Is there a gap in a chain of 4 species with biased exchange?

Each site of an infinite chain has the states |0⟩, |1⟩, |2⟩, |3⟩, and H = Σhᵢ, where hᵢ acts on 2 consecutive sites as P₁ + P₂ + P₃ + P₄ + P₅ + 2P₆, with orthogonal projectors on
P₁: 2|01⟩ − 3|10⟩
P₂: 2|02⟩ − |20⟩
P₃: |03⟩ − 2|30⟩
P₄: |12⟩ − 2|21⟩
P₅: 2|13⟩ − |31⟩
P₆: |23⟩ − 2|32⟩
Bound Δ, the infimum of the positive spectrum over all finite defects and domain walls between zero-energy states.

All bounds are rounded outwards (lower ones down, upper ones up).

The moves conserve the counts N(1), N(2) and N(3). Up to period 3, the repeating patterns on which no term acts are 0, 1, 2 and 3.

Upper bounds. H maps a finite defect in such patterns only to other shapes and positions of it, and any positive level among these is at least Δ (z is the Bloch phase per step, tried at ±1). A search of hundreds of defects for low levels gave these examples:
- …222 3 222… only hops, in steps of 1. On it 5H = 10 − 4z − 4z⁻¹. At z = 1 this is 2/5.
- …000 2 000… only hops, in steps of 1. On it 5H = 5 − 2z − 2z⁻¹. At z = 1 this is 1/5.
- …000 1 000… only hops, in steps of 1. On it 13H = 13 − 6z − 6z⁻¹. At z = 1 this is 1/13.
- …000 112 000… reaches more than 1000 shapes. Keeping 3, 10, 40, 200, 1000 of them, always adding the narrowest neighbour (widths up to 3, 5, 7, 14, 28), and minimizing ⟨H²⟩/⟨H⟩, which ignores zero modes, gives Δ ≤ 1.23, 0.457, 0.144, 0.0613, 0.0606, the last at z = 1.

On 3 sites, h₁+h₂ splits the strings on which it acts into connected classes. Those with the lowest nonzero levels are:
001 010 100 (and 1 more with this spectrum): [[4,−6,0], [−6,13,−6], [0,−6,9]]/13, eigenvalues 0, 7/13, 19/13
002 020 200 (and 7 more with this spectrum): [[4,−2,0], [−2,5,−2], [0,−2,1]]/5, eigenvalues 0, 3/5, 7/5
012 021 102 120 201 210: [[33,−26,−30,0,0,0], [−26,104,0,0,−26,0], [−30,0,97,−26,0,0], [0,0,−26,26,0,−26], [0,−26,0,0,33,−30], [0,0,0,−26,−30,97]]/65, characteristic polynomial x(x − 2)(325x² − 650x + 177)², eigenvalues 0, (65 − 2√481)/65 (×2), (65 + 2√481)/65 (×2), 2
013 031 103 130 301 310: [[72,−26,−30,0,0,0], [−26,26,0,0,−26,0], [−30,0,58,−26,0,0], [0,0,−26,104,0,−26], [0,−26,0,0,72,−30], [0,0,0,−26,−30,58]]/65, characteristic polynomial x(x − 2)(325x² − 650x + 252)², eigenvalues 0, (65 − √949)/65 (×2), (65 + √949)/65 (×2), 2
123 132 213 231 312 321: [[3,−4,−2,0,0,0], [−4,12,0,0,−2,0], [−2,0,8,−2,0,0], [0,0,−2,3,0,−4], [0,−2,0,0,2,−2], [0,0,0,−4,−2,12]]/5, characteristic polynomial x(5x² − 15x + 4)(25x³ − 125x² + 170x − 48), eigenvalues 0, (15 − √145)/10, 0.381, 1.77, (15 + √145)/10, …

Lower bounds. Let εₘ be the least nonzero level of m consecutive terms with open ends. Terms more than 1 apart commute, so their products are ≥ 0, and ‖h‖ ≤ 2. Squaring the block and adding its translates, as Knabe did, then gives Δ ≥ (mεₘ − 2)/(m − 1), which no length below makes positive. A semidefinite program also looks for a γ for which H² − γH splits into positive m-term pieces and positive distant products, so Δ ≥ γ.
m | largest matrix | εₘ ≥ | in the class of | unknowns in the program | γ | seconds
2 | 6 | 0.2958 | 123 | 6 | fails (≈ −0.54) | 0.03
3 | 24 | 0.1417 | 0123 | 96 | fails (≈ −0.13) | 0.1
4 | 60 | 0.0618 | 12233 | 1230 | fails (≈ −0.082) | 1
5 | 180 | 0.0327 | 012233 | – | not run | 0.3

So Δ ≤ 0.0606, and none of these lower bounds is positive.